Four bosons in a lattice of four wells, in one dimension

Four bosons (ħ = m = 1) move in the continuum between hard walls at x = ±8, in the potential v(x) = 0.25 cos(πx/2). They have the Gaussian repulsion w(r) = 4 exp(−r²). E is the lowest level, and E′ the second level.

Bounds, including those on one-particle levels and Onsager's cost, are rounded outwards (lower ones down, upper ones up). Gaps come from the printed numbers.

The lowest one-particle levels are:
orbital | free wavenumber | energy to first order in v | certified at least
1 | (1/16)π | 0.019 + 0 | −0.008
2 | (1/8)π | 0.077 + 0 | 0.044
3 | (3/16)π | 0.173 + 0 | 0.122
4 | (1/4)π | 0.308 − 0.125 | 0.177
Dropping w gives E ≥ −4 × 0.008 = −0.032.

Onsager: w is positive definite, so the four particles with countercharges 0.3, 0.4, 0.4 and 0.3 at −5.75, −2, 2 and 5.75 have energy ≥ 0, self-terms included. In place of their repulsion, v gains 0.3w(|x + 5.75|) + 0.4w(|x + 2|) + 0.4w(|x − 2|) + 0.3w(|x − 5.75|), at a cost of ½(4 + 0.3² + 0.4² + 0.4² + 0.3²)w(0) + 0.24w(3.75) + 0.16w(4) + 0.24w(7.75) + 0.09w(11.5) ≤ 9.001. The new levels give E ≥ 4 × 0.630 − 9.001 = −6.481, worse than dropping w.

A preliminary trial state gives E ≤ 0.47. Bazley's inequality w ≥ P[P(w + c)⁻¹P]⁻¹P − c holds for any projection P and shift c > 0. If P keeps the orbital products with energy under the cutoff 0.47 + 6c, all others stay at or above 0.47, and a finite matrix gives the bound. Projected singly, the pairs in the orbitals (1,1,1,1), even or odd under exchange, would trade means for harmonic means:
pair | number | ⟨w⟩ | 1/⟨1/(w + 0.1)⟩ − 0.1
(1,1) even | 6 | 0.688 | 0.051
First order is about −0.032 + 6 × 0.688 ≈ 4.096. The cutoff 1.07 keeps 75 states and gives 0.339. The best trial state's main configurations in the first eight orbitals have these uncertified weights.
orbitals | energy | in that matrix's lowest state | in the best trial state
(1,1,1,3) | −3 × 0.008 + 0.122 = 0.098 | 0.2099 | 0.1371
(1,2,3,4) | −0.008 + 0.044 + 0.122 + 0.177 = 0.335 | 0.1025 | 0.1085
(1,1,2,2) | −2 × 0.008 + 2 × 0.044 = 0.072 | 0.1476 | 0.0897
(2,2,2,2) | 4 × 0.044 = 0.176 | 0.1010 | 0.0849
(1,3,3,3) | −0.008 + 3 × 0.122 = 0.358 | 0.0549 | 0.0695
(1,1,2,4) | −2 × 0.008 + 0.044 + 0.177 = 0.205 | 0.0775 | 0.0687
(1,1,4,4) | −2 × 0.008 + 2 × 0.177 = 0.338 | 0.0575 | 0.0631
all others | – | 0.2491 | 0.3785

Rayleigh–Ritz gives upper bounds, and gaps are relative to w's effect, 0.470.
c | cutoff | states | lower | upper | gap | time
0.1 | 1.07 | 75 | 0.33 | 0.57 | 51% | 0.13 s
0.3 | 2.27 | 259 | 0.426 | 0.440 | 3.0% | 0.23 s
0.7 | 4.67 | 962 | 0.4356 | 0.4379 | 0.49% | 1.2 s
So 0.4356 ≤ E ≤ 0.4379. The trial state has ⟨Σw⟩ ≈ 0.0847 and largest natural occupations 1.390, 1.054, 0.818, 0.687.

The same method encloses the other states.
state | bound without w | main orbitals and weight | lower | upper | minus E
second level | 0.020 | (1,2,2,2), 11% | 0.9009 | 0.9048 | [0.4630, 0.4692]
third level | 0.072 | (1,1,1,1), 9% | 1.0108 | 1.0155 | [0.5729, 0.5799]

Other repulsions give:
w | E | E′ − E
0.4 exp(−r²) | [0.1939, 0.1975] | [0.0911, 0.1006]
exp(−r²) | [0.3041, 0.3082] | [0.2108, 0.2289]
2 exp(−r²) | [0.3750, 0.3778] | [0.3622, 0.3730]
6 exp(−r²) | [0.4659, 0.4728] | [0.4862, 0.5111]